Sums of squares for a spin-½ chain with YXY, XX, XZ and ZX terms

Each site n ∈ ℤ has a spin ½, with Pauli matrices Xₙ, Yₙ, Zₙ, and

H = Σₙ [−YₙXₙ₊₁Yₙ₊₂ + 0.25 XₙXₙ₊₁ − XₙZₙ₊₁ − ZₙXₙ₊₁].

Bound the ground-state energy per site, e, by writing H as a constant plus squares.

Bounds are rounded outwards (lower ones down, upper ones up), but values after ≈ are rounded to the nearest. Gaps come from the printed numbers.

Term by term, e ≥ −3.25. Anticommuting terms do better, with a term shared among its translates where that helps: (−0.5X₁Z₂ − 0.5X₂Z₃)² = 0.5 and (0.25X₁X₂ − 0.5Z₁X₂ − Y₂X₃Y₄ − 0.5Z₂X₃)² = 1.5625, so e ≥ −√0.5 − 1.25 ≥ −1.958.

A square A†A has a nonnegative mean, and a Pauli string's lies in [−1, 1]. Write ≃ for equality once summed over translates.
A = 7 + X₁X₂ − 4Z₁X₂ − 4Z₂X₃ − 4Y₂X₃Y₄ has A†A = 98 + 14X₁X₂ − 56Z₁X₂ − 56Z₂X₃ − 56Y₂X₃Y₄ ≃ 98 + 14X₁X₂ − 112Z₁X₂ − 56Y₁X₂Y₃.
B = 7 − 4X₂Z₃ + X₃X₄ − 4X₃Z₄ − 4Y₁X₂Y₃ has B†B = 98 − 56X₂Z₃ + 14X₃X₄ − 56X₃Z₄ − 56Y₁X₂Y₃ ≃ 98 + 14X₁X₂ − 112X₁Z₂ − 56Y₁X₂Y₃.
The summand of H is then ≃ (1/112) A†A + (1/112) B†B − 7/4, so e ≥ −7/4 ≈ −1.7500.

Matrix-product states of bond dimension χ give e ≤ −1.434 (χ = 2), −1.522 (χ = 4) and −1.531 (χ = 8 to 32). From its unrounded means, the best has ⟨A†A⟩ = 12.2 and ⟨B†B⟩ = 12.2. With their weights these contribute 0.109 + 0.109 = 0.218, which up to rounding is its excess over −7/4. The best product state found has −1.133, which puts the correlation energy at about 0.398. Gaps to −1.531 below are fractions of that.

A semidefinite program finds the best squares built from all strings, of limited length, in a window of sites, with leftover terms of H bounded by their size:

most factors | most sites spanned | window | strings | e ≥ | gap | time
1 | 1 | 4 | 13 | −3.016 | 373% | 0.02 s
1 | 1 | 12 | 37 | −3.016 | 373% | 0.04 s
2 | 2 | 4 | 40 | −1.698 | 42% | 0.04 s
2 | 2 | 10 | 112 | −1.630 | 25% | 0.5 s
2 | 3 | 6 | 100 | −1.605 | 19% | 0.3 s
3 | 3 | 4 | 112 | −1.663 | 33% | 0.2 s
3 | 3 | 6 | 208 | −1.569 | 9.5% | 3 s
2 | 3 | 10 | 184 | −1.586 | 14% | 3 s

So −1.569 ≤ e ≤ −1.531. The lower bound comes from the row (3, 3, 6), by a separate certificate that is not printed. The row (2, 3, 6) falls from −1.605 to −1.623 when the squares may not use Yₙ anywhere, −1.616 without XₙYₙ₊₁, −1.616 without YₙXₙ₊₁, −1.614 without XₙXₙ₊₁, −1.613 without Zₙ, −1.611 without ZₙYₙ₊₁, −1.611 without YₙZₙ₊₁ and −1.610 without YₙYₙ₊₁. Other strings, which it uses no more than these, were not tested.

uncertified mean | best row's optimum | trial state
YₙXₙ₊₁Yₙ₊₂ | 0.445 | 0.388
XₙXₙ₊₁ | −0.159 | −0.116
XₙZₙ₊₁ | 0.542 | 0.557
ZₙXₙ₊₁ | 0.542 | 0.557